Two-dimensional He in a trap, antisymmetric: a lower bound from the local energy, built term by term

Electrons 1 and 2 move in the xy plane around a fixed nucleus of charge 2. Their distances from it are a and b, and from each other u, and ∇ acts on the coordinates of both. A harmonic trap of frequency 2.5 pulls both towards the nucleus. E is the lowest level with orbital angular momentum 0 whose spatial wave function is antisymmetric in 1 and 2 and even under y → −y. In atomic units
  H = −∇²/2 + V, with V = −2/a − 2/b + 1/u + 25a²/8 + 25b²/8.
A large variational calculation gives E ≈ −3.4637 (computed). The task is to prove a lower bound without a basis set.

Use Hylleraas's coordinates s = a + b, t = a − b and u. Let p = ab, and let c = (a² + b² − u²)/(2ab) be the cosine of the angle at the nucleus. So V = 1/u − 2s/p + 25s²/16 + 25t²/16, and the configurations are |t| ≤ u ≤ s. The lowest state is unique and has no nodes beyond those that its symmetry forces, so it is χ times a function of s, t and u that is even in t, where χ = st. As ∇²χ = 0, ∇²(χf) = χΔf, where Δf = ∇²f + 2∇χ·∇f/χ. Then
  |∇s|² = 2, |∇t|² = 2, |∇u|² = 2, ∇s·∇t = 0, ∇s·∇u = s(1 − c)/u, ∇t·∇u = t(1 + c)/u, Δs = 4/s + s/p, Δt = 4/t − t/p, Δu = 6/u.

The local energy of φ = χ exp(−S) is
  W = Hφ/φ = V + ΔS/2 − |∇S|²/2.
For any state ψ of this form, integration by parts gives ⟨ψ|H − W|ψ⟩ = ∫|∇ψ − ψ∇φ/φ|²/2 ≥ 0, so E ≥ inf W (Barta's inequality). Here S must be finite inside the region. It may have cusps, but no kink across a surface, which would add a delta function to W. W is concave in the coefficients of S, so optimizing them is a convex problem with one constraint for each configuration, and only a few constraints are active. Adding a multiple of f to S changes W at the rate Δf/2 − ∇S·∇f. It can raise the best bound by at most its coefficient times the sum of these rates, weighted by the active constraints' Lagrange multipliers. Limits are for ε → 0⁺. Where W diverges, the constraint is that its leading coefficient is not negative, and the rates are those of that coefficient. The rates use the printed coefficients. Multipliers and optimized values are only computed. The multipliers add up to 1, apart from those where W diverges, and negligible ones are left out. “Proved” means that W ≥ the bound, with its denominators cleared, was verified rigorously for all configurations by Bernstein subdivision. Proved bounds are rounded down, and the gaps and their percentages come from the bounds and E as printed.

Start with S = αs + βu + γ(a² + b²), for which
  W = 2α/s + (3β + 1)/u + 4γ − β² + 2γa/s + 2γa/t + 2γb/s − 2γb/t + (α − 4)s/(2p) + 25s²/16 + 25t²/16 − (α + γa + γb)² − (γa − γb)² − βs(1 − c)(α + γa + γb)/u − βt(1 + c)(γa − γb)/u.
With γ = −0.4, β = −0.14 and α = 4, E ≥ −5.33 is proved, which leaves a gap of 1.9 to the computed E.
At the optimum, the active constraints are:
  (1) s = 1.17, t = 0, u = 0.83 (90° apart as seen from the nucleus): multiplier 0.83
  (2) s = 1.1, t = 0.6, u = 0.6 (in line on the same side of the nucleus): multiplier 0.17
  (3) s = 1 + ε, t = 1, u = 1 (electron 2 at the nucleus, in line on the same side of the nucleus): εW → α − 4, multiplier 3.4
Constraint (2) lies on u = t, where
  W = 2α/s + γ(s + t)/s + γ(s − t)/s + (3β + 1)/t + γ(s + t)/t − γ(s − t)/t + 4γ + 25s²/16 + 25t²/16 + 2(α − 4)s/(s² − t²) − (α + 0.5γ(s + t) + 0.5γ(s − t))² − (β + 0.5γ(s + t) − 0.5γ(s − t))².

Each new term comes from a scan of simple ones, with constants sized from the variational wave function. Every candidate in turn is added, with all the coefficients roughly optimized, and one is picked by how much of the gap it closes, with a penalty for a long Δf. The other candidates shown are sampled afterwards, favouring those that gain, but leaving out any that beat it or nearly tie. Pairs of the candidates shown are tried too, though some may be skipped. A pair is kept only if it looks clearly better than those tried that include the term picked and have no tiny coefficient. The search also tries dropping a term that it added earlier, or changing any constant in it. These tries are reported only when they are adopted.

Round 1. About 90 candidates are tried for a term δf, including these:
  f = t²/(s + u), Δf = 12/(s + u) − 2t²/(p(s + u)) − 4t²/(s(s + u)²) − 2t²(5 + 2c)/(u(s + u)²) − st²/(p(s + u)²) + 4st²(1 − c)/(u(s + u)³) + 8t²/(s + u)³.
  f = ln(1 + s), Δf = 4/(s(1 + s)) + s/(p(1 + s)) − 2/(1 + s)².
  f = t²/s, Δf = 12/s − 3t²/(sp).
  f = ln(3 + s), Δf = 4/(s(3 + s)) + s/(p(3 + s)) − 2/(3 + s)².
With all the coefficients optimized again:
  f | rates at (1), (2), (3) | weighted sum | best δ | bound
  t²/(s + u) | 3, 2.15, −1.25 | −1.4 | −0.82 | −4.62
  ln(1 + s) | −1.8, −1.5, 0.5 | −0.049 | no gain (meaning under about 1% of what is left to gain)
  t²/s | 5.1, 6.1, −3 | −4.9 | −0.53 | −4.15
  ln(3 + s) | −0.884, −0.721, 0.25 | −0.0063 | no gain
Keep t²/s, so that S = αs + βu + γ(a² + b²) + δt²/s.
With δ = −0.53, γ = 0.74, β = −0.02 and α = 2.56, E ≥ −4.18 is proved, which leaves a gap of 0.72.
At the optimum, the active constraints are:
  (1) s = 1.127, t = 0.941, u = 0.941 (in line on the same side of the nucleus): multiplier 0.55
  (2) s = 1.1036, t = 0.89, u = 1.1 (164° apart as seen from the nucleus): multiplier 0.45
  (3) s = ε, t = 0, u = ε (both at the nucleus, in line on opposite sides of the nucleus): εW → 4α + 3β + 6δ − 7, multiplier 0.035

Round 2. About 90 candidates are tried for a term ηf, including these:
  f = u²/(1 + s), Δf = 16/(1 + s) − 4s(1 − c)/(1 + s)² − 4u²/(s(1 + s)²) − su²/(p(1 + s)²) + 4u²/(1 + s)³.
  f = u²/(3 + u), Δf = 16/(3 + u) − 14u/(3 + u)² + 4u²/(3 + u)³.
  f = t²/(3 + u)², Δf = 12/(3 + u)² − 2t²/(p(3 + u)²) − 4t²(5 + 2c)/(u(3 + u)³) + 12t²/(3 + u)⁴.
  f = ln(0.5 + s²), Δf = 12/(0.5 + s²) + 2s²/(p(0.5 + s²)) − 8s²/(0.5 + s²)².
  f = ln(0.5 + s² + t²), Δf = 32(2 + 3s² + 3t²)/(1 + 2s² + 2t²)².
  f = u²/(0.3 + s), Δf = 16/(0.3 + s) − 4s(1 − c)/(0.3 + s)² − 4u²/(s(0.3 + s)²) − su²/(p(0.3 + s)²) + 4u²/(0.3 + s)³.
With all the coefficients optimized again:
  f | rates at (1), (2), (3) | weighted sum | best η | bound
  u²/(1 + s) | 4.3, −4.4, 0 | 0.39 | 0.16 | −4.11
  u²/(3 + u) | 1.81, −1.86, 0 | 0.16 | 0.29 | −4.13
  t²/(3 + u)² | −0.36, 0.076, 0 | −0.16 | −1.2 | −4.01
  ln(0.5 + s²) | −0.35, −1.0, 0 | −0.64 | −0.17 | −4.09
  ln(0.5 + s² + t²) | −1.3, −1.1, 0 | −1.2 | −0.41 | −3.84
  u²/(0.3 + s) | 6.7, −6.8, 0 | 0.63 | 0.15 | −4.08
Keep ln(0.5 + s² + t²), so that S = αs + βu + γ(a² + b²) + δt²/s + η ln(0.5 + s² + t²).
With η = −0.4, δ = −0.31, γ = 0.6, β = −0.03 and α = 3.12, E ≥ −3.86 is proved, which leaves a gap of 0.40.
At the optimum, the active constraints are:
  (1) s = 0.964, t = 0.829, u = 0.829 (in line on the same side of the nucleus): multiplier 0.5
  (2) s = 1.7, t = 0, u = 1.7 (in line on opposite sides of the nucleus): multiplier 0.35
  (3) s = 0.57, t = 0.03, u = 0.57 (in line on opposite sides of the nucleus): multiplier 0.08
  (4) s = 0.65, t = 0.48, u = 0.65 (in line on opposite sides of the nucleus): multiplier 0.07

Round 3. About 90 candidates are tried for a term ζf, including these:
  f = su²/(0.5 + s² + t²).
  f = t²/(s + u).
  f = t²u/(0.3 + s)³, Δf = 2t²(5 + 2c)/(u(0.3 + s)³) + 12u/(0.3 + s)³ − 2t²u/(p(0.3 + s)³) + 6st²(c − 1)/(u(0.3 + s)⁴) − 12t²u/(s(0.3 + s)⁴) − 3st²u/(p(0.3 + s)⁴) + 24t²u/(0.3 + s)⁵.
  f = u²/(3 + s)³, Δf = 16/(3 + s)³ − 12s(1 − c)/(3 + s)⁴ − 12u²/(s(3 + s)⁴) − 3su²/(p(3 + s)⁴) + 24u²/(3 + s)⁵.
  f = t²u/(1 + s)³, Δf = 2t²(5 + 2c)/(u(1 + s)³) + 12u/(1 + s)³ − 2t²u/(p(1 + s)³) + 6st²(c − 1)/(u(1 + s)⁴) − 12t²u/(s(1 + s)⁴) − 3st²u/(p(1 + s)⁴) + 24t²u/(1 + s)⁵.
One more from the sample is left out, because its weighted sum of rates is unreliable.
With all the coefficients optimized again:
  f | rates at (1), (2), (3), (4) | weighted sum | best ζ | bound
  su²/(0.5 + s² + t²) | 3.8, −9.2, −0.72, 0.011 | −1.4 | −0.044 | −3.81
  t²/(s + u) | −4.4, 1.8, 5.3, 2.3 | −0.99 | −0.20 | −3.71
  t²u/(0.3 + s)³ | 1.6, 1.3, 5.2, −0.11 | 1.7 | 0.075 | −3.74
  u²/(3 + s)³ | 0.13, −0.10, −0.012, −0.067 | 0.024 | 5.1 | −3.74
  t²u/(1 + s)³ | 0.29, 0.52, 0.88, −0.026 | 0.40 | 0.29 | −3.76
Keep t²/(s + u), so that S = αs + βu + γ(a² + b²) + δt²/s + η ln(0.5 + s² + t²) + ζt²/(s + u).
With ζ = −0.2, η = −0.42, δ = −0.19, γ = 0.583, β = −0.106 and α = 3.194, E ≥ −3.72 is proved, which leaves a gap of 0.26.
At the optimum, the active constraints are:
  (1) s = 0.988, t = 0.809, u = 0.849 (54° apart as seen from the nucleus): multiplier 0.39
  (2) s = 1.68, t = 0, u = 1.04 (76° apart as seen from the nucleus): multiplier 0.38
  (3) s = 0.697, t = 0.609, u = 0.697 (in line on opposite sides of the nucleus): multiplier 0.16
  (4) s = 0.57, t = 0, u = 0.57 (in line on opposite sides of the nucleus): multiplier 0.07

Round 4. About 90 candidates are tried for a term κf, including these:
  f = ln(3 + u), Δf = 6/(u(3 + u)) − 2/(3 + u)².
  f = u³/(1 + s)³, Δf = 30u/(1 + s)³ − 18su(1 − c)/(1 + s)⁴ − 12u³/(s(1 + s)⁴) − 3su³/(p(1 + s)⁴) + 24u³/(1 + s)⁵.
  f = t²/(0.5 + t²), Δf = 12/(0.5 + t²) − 2t²/(p(0.5 + t²)) − 28t²/(0.5 + t²)² + 2t⁴/(p(0.5 + t²)²) + 16t⁴/(0.5 + t²)³.
  f = ln(0.3 + u), Δf = 6/(u(0.3 + u)) − 2/(0.3 + u)².
  f = t²u/(0.3 + s)², Δf = 2t²(5 + 2c)/(u(0.3 + s)²) + 12u/(0.3 + s)² − 2t²u/(p(0.3 + s)²) + 4st²(c − 1)/(u(0.3 + s)³) − 8t²u/(s(0.3 + s)³) − 2st²u/(p(0.3 + s)³) + 12t²u/(0.3 + s)⁴.
  f = u²/(5 + s²), Δf = 16/(5 + s²) − 8s²(1 − c)/(5 + s²)² − 12u²/(5 + s²)² − 2s²u²/(p(5 + s²)²) + 16s²u²/(5 + s²)³.
With all the coefficients optimized again:
  f | rates at (1), (2), (3), (4) | weighted sum | best κ | bound
  ln(3 + u) | 0.57, −0.44, −0.69, −0.20 | −0.069 | −0.78 | −3.674
  u³/(1 + s)³ | 1.2, 0.25, −1.6, −0.073 | 0.30 | 0.12 | −3.695
  t²/(0.5 + t²) | −2.0, 12, −6.0, 12 | 3.7 | 0.018 | −3.692
  ln(0.3 + u) | 1.4, −1.7, −3.3, −1.8 | −0.75 | −0.087 | −3.663
  t²u/(0.3 + s)² | 2.3, 1.6, −9.1, 4.5 | 0.36 | no gain
  u²/(5 + s²) | 0.93, 0.015, −0.55, 0.16 | 0.29 | 0.19 | −3.685
Keep ln(0.3 + u), so that S = αs + βu + γ(a² + b²) + δt²/s + η ln(0.5 + s² + t²) + ζt²/(s + u) + κ ln(0.3 + u).
With κ = −0.08, ζ = −0.23, η = −0.41, δ = −0.18, γ = 0.57, β = −0.043 and α = 3.188, E ≥ −3.669 is proved, which leaves a gap of 0.21.
At the optimum, the active constraints are:
  (1) s = 1.7, t = 0, u = 1.3 (100° apart as seen from the nucleus): multiplier 0.39
  (2) s = 0.928, t = 0.741, u = 0.771 (45° apart as seen from the nucleus): multiplier 0.32
  (3) s = 0.812, t = 0.723, u = 0.809 (158° apart as seen from the nucleus): multiplier 0.13
  (4) s = 0.85, t = 0.73, u = 0.8 (97° apart as seen from the nucleus): multiplier 0.1
  (5) s = 0.516, t = 0, u = 0.274 (64° apart as seen from the nucleus): multiplier 0.06

Round 5. About 90 candidates are tried for a term νf, including these:
  f = a²/(2 + a) + b²/(2 + b).
  f = t²/(3 + s)², Δf = 12/(3 + s)² − 2t²/(p(3 + s)²) − 8t²/(s(3 + s)³) − 2st²/(p(3 + s)³) + 12t²/(3 + s)⁴.
  f = st²/(2 + s² + t²), Δf = 12s/(2 + s² + t²) + 4t²/(s(2 + s² + t²)) − st²/(p(2 + s² + t²)) − 48st²/(2 + s² + t²)² − 2s³t²/(p(2 + s² + t²)²) + 2st⁴/(p(2 + s² + t²)²) + 16s³t²/(2 + s² + t²)³ + 16st⁴/(2 + s² + t²)³.
  f = u², Δf = 16.
  f = st²/(s² + t²), Δf = 4(3s² − t²)(s² + st − t²)(s² − st − t²)/(s(s² + t²)²(s² − t²)).
With all the coefficients optimized again:
  f | rates at (1), (2), (3), (4), (5) | weighted sum | best ν | bound
  a²/(2 + a) + b²/(2 + b) | −1.8, 0.72, 1.1, 1.0, 1.8 | −0.12 | −0.67 | −3.621
  t²/(3 + s)² | 0.27, 0.011, −0.68, −0.33, 0.49 | 0.017 | no gain
  st²/(2 + s² + t²) | 2.1, −0.31, −1.4, −0.90, 1.4 | 0.53 | 0.056 | −3.647
  u² | −6.4, 7.3, −2.5, 2.2, 6.5 | 0.13 | no gain
  st²/(s² + t²) | 3.5, −1.5, −5.3, −3.5, 12 | 0.57 | 0.14 | −3.641
Keep a²/(2 + a) + b²/(2 + b), so that S = αs + βu + γ(a² + b²) + δt²/s + η ln(0.5 + s² + t²) + ζt²/(s + u) + κ ln(0.3 + u) + ν(a²/(2 + a) + b²/(2 + b)).
With ν = −0.7, κ = −0.09, ζ = −0.23, η = −0.45, δ = −0.126, γ = 0.735, β = −0.032 and α = 3.35, E ≥ −3.628 is proved, which leaves a gap of 0.16.
At the optimum, the active constraints are:
  (1) s = 1.16, t = 0.88, u = 0.89 (20° apart as seen from the nucleus): multiplier 0.42
  (2) s = 1.08, t = 0.97, u = 1.08 (in line on opposite sides of the nucleus): multiplier 0.3
  (3) s = 0.58, t = 0, u = 0.41 (90° apart as seen from the nucleus): multiplier 0.14
  (4) s = 1.819, t = 0, u = 1.55 (117° apart as seen from the nucleus): multiplier 0.14
  (5) s = 0.5 + ε, t = 0, u = ε (electrons 1 and 2 together): εW → 3β + 10κ + 1, multiplier 0.018

Round 6. About 80 candidates are tried for a term τf, including these:
  f = t²/(3 + s), Δf = 12/(3 + s) − 2t²/(p(3 + s)) − 4t²/(s(3 + s)²) − st²/(p(3 + s)²) + 4t²/(3 + s)³.
  f = ln(0.2 + a) + ln(0.2 + b), Δf = 1/(a(0.2 + a)) + 2/(s(0.2 + a)) + 2/(t(0.2 + a)) − 1/(0.2 + a)² + 1/(b(0.2 + b)) + 2/(s(0.2 + b)) − 2/(t(0.2 + b)) − 1/(0.2 + b)².
  f = a²/(0.2 + a) + b²/(0.2 + b).
  f = ln(5 + s²), Δf = 12/(5 + s²) + 2s²/(p(5 + s²)) − 8s²/(5 + s²)².
  f = 1/(5 + s + u), Δf = −4/(s(5 + s + u)²) − 6/(u(5 + s + u)²) − s/(p(5 + s + u)²) + 8/(5 + s + u)³ + 4s(1 − c)/(u(5 + s + u)³).
  f = t²/(0.3 + s)², Δf = 12/(0.3 + s)² − 2t²/(p(0.3 + s)²) − 8t²/(s(0.3 + s)³) − 2st²/(p(0.3 + s)³) + 12t²/(0.3 + s)⁴.
  f = u²/s, Δf = 4(3 + c)/s − u²/(sp).
With all the coefficients optimized again:
  f | rates at (1), (2), (3), (4), (5) | weighted sum | best τ | bound
  t²/(3 + s) | 0.45, −2.6, 1.7, 1.2, 0 | −0.19 | −0.024 | −3.617
  ln(0.2 + a) + ln(0.2 + b) | −7.3, 11, −6.0, −6.5, 0 | −1.5 | −0.043 | −3.581
  a²/(0.2 + a) + b²/(0.2 + b) | −0.28, 3.4, 2.3, −5.1, 0 | 0.51 | 0.079 | −3.594
  ln(5 + s²) | −0.391, 1.65, 0.577, −2.33, 0 | 0.085 | 0.040 | −3.617
  1/(5 + s + u) | −0.0287, 0.0296, −0.0954, 0.155, −0.0992 | 0.0034 | no gain
  t²/(0.3 + s)² | 2.5, −6.5, 7.7, 1.3, 0 | 0.36 | 0.040 | −3.610
  u²/s | 9.05, −13.2, 5.98, −3.47, 0 | 0.19 | no gain
Keep ln(0.2 + a) + ln(0.2 + b), so that S = αs + βu + γ(a² + b²) + δt²/s + η ln(0.5 + s² + t²) + ζt²/(s + u) + κ ln(0.3 + u) + ν(a²/(2 + a) + b²/(2 + b)) + τ(ln(0.2 + a) + ln(0.2 + b)).
With τ = −0.04, ν = −1, κ = −0.094, ζ = −0.22, η = −0.376, δ = −0.208, γ = 0.826, β = −0.02 and α = 3.302, E ≥ −3.585 is proved, which leaves a gap of 0.12.

In all, S = 3.302s − 0.02u + 0.826(a² + b²) − 0.208t²/s − 0.376 ln(0.5 + s² + t²) − 0.22t²/(s + u) − 0.094 ln(0.3 + u) − (a²/(2 + a) + b²/(2 + b)) − 0.04(ln(0.2 + a) + ln(0.2 + b))
gives E ≥ −3.585. The gap is 6.5% of the first one. Optimized, all the terms give −3.581, and leaving out one that was added earlier would give:
  without t²/s: −3.67
  without ln(0.5 + s² + t²): −3.79
  without t²/(s + u): −3.69
  without ln(0.3 + u): −3.650
  without a²/(2 + a) + b²/(2 + b): −3.663